Be³⁺ in a trap and in an electric field of 0.4, m = 2: a two-sided bound from Temple's inequality, and the terms that raise the lower bound

An electron moves at distance r from a nucleus of charge 4 fixed at the origin. A harmonic trap of frequency 0.5 is centred on the origin. An electric field of 0.4 is parallel to z. E is the lowest level with angular momentum 2 about the z axis. In atomic units
  H = −∇²/2 + V, with V = −4/r + 2z/5 + r²/8.
The task is to bound E from both sides, without a basis set. Proved bounds are rounded outwards at each step, starting from unrounded values. The window and the final percentages come from the printed energies, and a number after “at most” is rounded up.

The configurations are |z| ≤ r. The lowest state is unique and has no nodes beyond those that its symmetry forces, so it is χ times a function of r and z, where χ = (x + iy)². As ∇²χ = 0, ∇²(χf) = χΔf, where Δf = ∇²f + 2∇χ·∇f/χ. Then
  |∇r|² = 1, |∇z|² = 1, ∇r·∇z = z/r, Δr = 6/r, Δz = 0.

Let E₁ be the next level among states of this form, or the start of their continuum if there is none. On these states (H − E)(H − E₁) ≥ 0, as no level lies between. For a trial state with mean ⟨H⟩ < E₁ and variance σ² = ⟨H²⟩ − ⟨H⟩², that gives
  ⟨H⟩ − σ²/(E₁ − ⟨H⟩) ≤ E ≤ ⟨H⟩ (Temple's inequality).
E₁ may be replaced by a proved lower bound that is still above ⟨H⟩, but not by a variational estimate, which is too high. So first bound E₁ from below.

Share the kinetic energy between K = −κ∇²/2 − 4/r and L = −η²∇²/2 + 2z/5 + r²/8, with κ + η² = 1.
Take K first. This is hydrogen-like, with levels −8/(κn²), and among all states with this angular momentum about the axis there is one with n = 3 below those with n = 4. So its two lowest levels are at least K₀ = −8/(9κ) and K₁ = −1/(2κ).
Now take L. This is an oscillator with frequencies 0.5η across the axis and 0.5η along it, whose potential is lowest at −0.32. So its two lowest levels are at least L₀ = 1.75η − 0.32 and L₁ = 2.25η − 0.32.
By Weyl's inequality, E₁ is at least K₁ + L₀ and at least K₀ + L₁. Scan η from 0 to 0.95 in steps of 0.05. Some of the results, including the best, are:
  η | K₁ + L₀ | K₀ + L₁
  0 | −0.820 | −1.209
  0.3 | −0.345 | −0.622
  0.6 | −0.052 | −0.359
  0.9 | −1.377 | −2.974
  0.65 | −0.049 | −0.397
The best is η = 0.65, which proves E₁ ≥ −0.049.

So use E₁ ≥ −0.049. Now take ψ = χP exp(−S). For any function g,
  H(χg exp(−S)) = χ(Wg + ∇S·∇g − Δg/2) exp(−S), with W = V + ΔS/2 − |∇S|²/2.
The variance is the mean square of Hψ/ψ − ⟨H⟩, the deviation of the local energy. Each round shows how much of it lies in a few regions, but chooses its term by scanning a fixed list of 16 terms for P and 3 for S, with S limited to three terms in all. A constant in a denominator is tried at two values, and the better is used. Terms are ranked by the lower bound that they give. The best term, one of the next four, the one with the lowest ⟨H⟩ and a few drawn at random are shortlisted and optimized more thoroughly, and the best of them is kept. A large variational calculation, which is no part of the proof, is done first to set the regions and the constants, to measure gains and to judge when to stop.
The tables below are only computed. Those of the shortlists use unrounded values, and leave out near-ties with the best. For each state that is kept, P is optimized again after S is rounded, and ⟨H⟩ and σ² are enclosed by quadrature with rigorous error bounds.

Start with S = 1.83r and P = 1. The local energy is
  W = 1.49/r − 1.67445 + 0.4z + 0.125r²,
so its mean and variance follow from those of its terms, which are shown rounded:
  term | mean | covariances with the terms so far
  1/r | 0.61000 | 0.07442
  z | 0.00000 | 0.0000, 0.5972
  r² | 4.1805 | −0.6375, 0.000, 10.61
Then ⟨H⟩ ≈ −0.2430 and σ² ≤ 0.190. Temple's correction is at most 0.190/0.193 ≤ 0.985, which proves −1.228 ≤ E ≤ −0.242.

Round 1. Of four regions, which may overlap, those with the most variance are:
  region | probability | share of σ² | mean deviation there
  r < 1.2 | 16% | 24% | 0.32
  r > 3 | 8% | 30% | 0.54
  z > 0.5 | 24% | 36% | 0.37
With S = αr, some shortlisted terms for P have these values of ∇S·∇g − Δg/2:
  g = z³/r: −3z/r + 5z³/r³ + 2αz³/r²
  g = z⁴: 4αz⁴/r − 6z²
  g = z²/r: −1/r + 4z²/r³ + αz²/r²
  g = 1/(3 + r + z): 3/(r(3 + r + z)²) − α/(3 + r + z)² − αz/(r(3 + r + z)²) − 2/(3 + r + z)³ − 2z/(r(3 + r + z)³)
  g = r: α − 3/r
With all the parameters optimized again for each shortlisted term:
  term | its coefficient | ⟨H⟩ | σ² | lower bound
  z³/r in P | −0.13 | −0.2770 | 0.164 | −0.995
  z⁴ in P | −0.0050 | −0.2448 | 0.180 | −1.162
  r² in S | 0.17 | −0.2728 | 0.0851 | −0.653
  z²/r in P | −0.061 | −0.2424 | 0.186 | −1.203
  1/(3 + r + z) in P | −9.9 | −0.3397 | 0.0954 | −0.668
  r in P | 2.1 | −0.2672 | 0.108 | −0.760
Keep r² in S, although 1/(3 + r + z) in P gives a lower ⟨H⟩. Rounded, S = 1.2r + 0.18r² and P = 1.
Then ⟨H⟩ ≈ −0.2731 and σ² ≤ 0.0854. Temple's correction is at most 0.0854/0.224 ≤ 0.382, which proves −0.656 ≤ E ≤ −0.273.

Round 2. Of four regions, which may overlap, those with the most variance are:
  region | probability | share of σ² | mean deviation there
  r > 3 | 3% | 10% | −0.07
  z < −1.5 | 2% | 15% | −0.77
  z > 0.5 | 24% | 43% | 0.37
With S = αr + βr², some shortlisted terms for P have these values of ∇S·∇g − Δg/2:
  g = 1/(1 + r): 3/(r(1 + r)²) − α/(1 + r)² − 2βr/(1 + r)² − 1/(1 + r)³
  g = z: αz/r + 2βz
  g = z⁴: −6z² + 4αz⁴/r + 8βz⁴
With all the parameters optimized again for each shortlisted term:
  term | its coefficient | ⟨H⟩ | σ² | lower bound
  1/(1 + r) in P | no gain (meaning under about 1% of what is left to gain)
  z in P | −0.32 | −0.35887 | 0.0147 | −0.4064
  z⁴ in P | −0.0059 | −0.27215 | 0.0830 | −0.644
  z in S | 0.42 | −0.37222 | 0.00416 | −0.3851
Keep z in S. Rounded, S = 1.22r + 0.154r² + 0.42z and P = 1.
Then ⟨H⟩ ≈ −0.37210 and σ² ≤ 0.00421. Temple's correction is at most 0.00421/0.323 ≤ 0.0131, which proves −0.3853 ≤ E ≤ −0.3721.

Round 3. Of four regions, which may overlap, those with the most variance are:
  region | probability | share of σ² | mean deviation there
  r < 1.2 | 11% | 30% | −0.01
  r > 3 | 7% | 27% | −0.01
  z < −1.5 | 10% | 25% | −0.09
With S = αr + βr² + γz, some shortlisted terms for P have these values of ∇S·∇g − Δg/2:
  g = z²/r: −1/r + 4z²/r³ + αz²/r² + 2γz/r − γz³/r³ + 2βz²/r
  g = z³: −3z + 3αz³/r + 3γz² + 6βz³
  g = r²: −7 + 2αr + 2γz + 4βr²
  g = rz: −4z/r + 2αz + γr + γz²/r + 4βrz
With all the parameters optimized again for each shortlisted term:
  term | its coefficient | ⟨H⟩ | σ² | lower bound
  z²/r in P | no gain
  z³ in P | −0.010 | −0.373026 | 0.00322 | −0.38297
  r² in P | 0.085 | −0.372268 | 0.00360 | −0.38341
  1/(3 + r + z) in P | −0.97 | −0.372857 | 0.00288 | −0.38176
  rz in P | −0.055 | −0.373830 | 0.00111 | −0.37726
Keep rz in P. Rounded, S = 1.22r + 0.159r² + 0.33z and P = 1 − 0.06rz.
Then ⟨H⟩ ≈ −0.373846 and σ² ≤ 0.00114. Temple's correction is at most 0.00114/0.324 ≤ 0.00352, which proves −0.37737 ≤ E ≤ −0.37384.

Round 4. Of four regions, which may overlap, those with the most variance are:
  region | probability | share of σ² | mean deviation there
  r < 1.2 | 11% | 24% | 0.004
  r > 3 | 7% | 36% | 0.020
  z < −1.5 | 11% | 27% | −0.029
With S = αr + βr² + γz, some shortlisted terms for P have these values of ∇S·∇g − Δg/2:
  g = 1/(1 + r): 3/(r(1 + r)²) − α/(1 + r)² − γz/(r(1 + r)²) − 2βr/(1 + r)² − 1/(1 + r)³
  g = z⁴: −6z² + 4αz⁴/r + 4γz³ + 8βz⁴
  g = z²: −1 + 2αz²/r + 2γz + 4βz²
  g = z³/r: −3z/r + 5z³/r³ + 2αz³/r² + 3γz²/r − γz⁴/r³ + 4βz³/r
With all the parameters optimized again for each shortlisted term:
  term | its coefficient | ⟨H⟩ | σ² | lower bound
  1/(1 + r) in P | 0.78 | −0.374036 | 5.44×10⁻⁴ | −0.37571
  z⁴ in P | 0.0018 | −0.373973 | 9.58×10⁻⁴ | −0.37692
  1/(1 + r − z) in P | 0.21 | −0.374141 | 5.39×10⁻⁴ | −0.37580
  z² in P | 0.019 | −0.374104 | 6.98×10⁻⁴ | −0.37625
  1/(3 + r + z) in P | no gain
  z³/r in P | −0.0073 | −0.373898 | 0.00105 | −0.37714
Keep 1/(1 + r) in P, although 1/(1 + r − z) in P gives a lower ⟨H⟩. Rounded, S = 1.02r + 0.189r² + 0.34z and P = 1 − 0.064rz + 0.8/(1 + r).
Then ⟨H⟩ ≈ −0.374020 and σ² ≤ 5.53×10⁻⁴. Temple's correction is at most 5.53×10⁻⁴/0.325 ≤ 0.00171, which proves −0.37574 ≤ E ≤ −0.37402.

Round 5. Of four regions, which may overlap, those with the most variance are:
  region | probability | share of σ² | mean deviation there
  r > 3 | 7% | 36% | −0.005
  z < −1.5 | 11% | 36% | −0.033
  z > 0.5 | 9% | 26% | −0.016
With S = αr + βr² + γz, some shortlisted terms for P have these values of ∇S·∇g − Δg/2:
  g = rz²: −r − 5z²/r + 3αz² + 2γrz + γz³/r + 6βrz²
  g = 1/(5 + r): 3/(r(5 + r)²) − α/(5 + r)² − γz/(r(5 + r)²) − 2βr/(5 + r)² − 1/(5 + r)³
With all the parameters optimized again for each shortlisted term:
  term | its coefficient | ⟨H⟩ | σ² | lower bound
  rz² in P | 0.0083 | −0.374267 | 1.84×10⁻⁴ | −0.37483
  r² in P | 0.016 | −0.373989 | 5.16×10⁻⁴ | −0.37558
  1/(5 + r) in P | no gain
  z² in P | 0.021 | −0.374264 | 2.04×10⁻⁴ | −0.37489
Keep rz² in P. Rounded, S = 1.02r + 0.193r² + 0.33z and P = 1 − 0.07rz + 0.74/(1 + r) + 0.0085rz².
Then ⟨H⟩ ≈ −0.3742579 and σ² ≤ 1.93×10⁻⁴. Temple's correction is at most 1.93×10⁻⁴/0.325 ≤ 5.94×10⁻⁴, which proves −0.374852 ≤ E ≤ −0.374257.
Only five rounds were planned, so stop here.

The window is 6.0×10⁻⁴ wide. The large variational calculation gives E ≈ −0.374324 and E₁ ≤ 0.359 (computed). So 89% of the window lies below E, and a better bound on E₁ could cut Temple's correction by at most 56%.